Delsarte–Yudin bounds for 81 pure states on ℂP⁶ with the logarithmic repulsion −ln r

N = 81 pure states of a system with 7 levels act as classical particles. Unit vectors x and y have the distance r = √(1 − |⟨x,y⟩|²). The energy E sums −ln r over all 3240 pairs, and E₀ is its minimum.

Bounds are rounded outwards (lower ones down, upper ones up). Gaps come from the printed bounds.

With t = |⟨x,y⟩|², a pair has f(t) = −½ ln(1 − t). The zonal polynomials of ℂP⁶ are P₁ = (7t − 1)/6, P₂ = (36t² − 16t + 1)/21, P₃ = (165t³ − 135t² + 27t − 1)/56, P₄ = (715t⁴ − 880t³ + 330t² − 40t + 1)/126, … By the addition theorem, each structure factor S_k = 1 + (2/81) Σ_pairs P_k(t) is a sum of squares. For h = Σ c_k P_k,
E = 3280.5 c₀ − 40.5 h(1) + Σ_pairs (f − h) + 40.5 Σ_(k≥1) c_k S_k,
so E₀ ≥ 3280.5 c₀ − 40.5 h(1) if h ≤ f and c₁, c₂, … ≥ 0.

Where should h touch f? The uniform moments are ⟨t^j⟩ = 1/7, 1/28, 1/84, … If S₁ to S_m vanished, a particle's 80 partners would have Σ t^j = 81⟨t^j⟩ − 1 = 74/7, 53/28, −1/28, … up to j = m. Rule m, the Gauss or Radau quadrature for these sums, puts w partners at each root t of a polynomial. As f's derivatives are nonnegative, its Hermite interpolant there is an h ≤ f. Each has c_k ≥ 0, and proves E₀ ≥ 40.5 Σ w f. The last column is the rule's own 1 + Σ w P_(m+1)(t), which no real configuration can make negative. All entries are calculated from the unrounded t and w.
m | polynomial | t (w) | f(t) | lower bound | S_(m+1)
1 | 280t − 37 | 0.132 (80) | 0.07086 | 229.59 | −0.85
2 | t(296t − 53) | 0 (20.96), 0.179 (59.04) | 0, 0.09865 | 235.883 | 1.1
At m = 3, 1152t² + 664t − 115 has a root outside (0, 1). Rule 2 has S₄ = 1.2, S₅ = 0.80, S₆ = 1.1, S₇ = 0.97, S₈ = 1.0, and nothing negative up to k = 14, so by duality those degrees add nothing.

For an explicit h of degree 2, round the nodes to 0, 0.18, 0.18 (doubled where h is tangent). Calculated unrounded and shown to 6 decimals, f's divided differences are
order 0: 0, 0.099225, 0.099225
order 1: 0.551253, 0.609756
order 2: 0.325019
h = 0.551253t + 0.325019t(t − 0.18)
= 0.492749t + 0.325019t²
= 0.082001 + 0.546173 P₁ + 0.189595 P₂.
Here f − h = t(t − 0.18)² f⁽³⁾(ξ)/6 ≥ 0, h(1) = 0.817769 and E₀ ≥ 235.88.

The best of 289 numerical descents has, numerically, 81 inequivalent sites, with t from 6×10⁻⁶ to 0.283. Its verified energy gives 235.883 ≤ E₀ ≤ 236.210. Random positions average 270.00, so the correlation energy (the amount that the upper bound saves) is 33.79. Relative to the correlation energy, the gap is 20% at degree 1 and 0.97% at 2.

Of the remaining gap of 0.327, Σ (f − h) supplies 96.0% (all shares are uncertified, and from unrounded values). Here the trial's pairs are assigned to the relaxed optimum's nearest shell in t:
r | partners, relaxed | partners, trial | share of gap
0.906 | 59.0 | 53.88 | 56.1%
1.000 | 21.0 | 26.12 | 39.9%
The S_k supply 4.0%. Forbidding P_k at degree 2 adds the last column to the relative gap. A 0 means zero within the solvers' tolerance.
k | c_k | relaxed S_k | trial S_k | share of gap | loss
1 | 0.546 | 0 | 4.5×10⁻⁶ | under 0.1% | 698%
2 | 0.189 | 0 | 0.0017 | 4.0% | 19%

No slack term can exceed the gap, so a ground state has every r ≥ 0.36 (by interval bounds on the last f − h; the trial's least is 0.847) and S₁ ≤ 0.327/(40.5c₁) ≤ 0.015.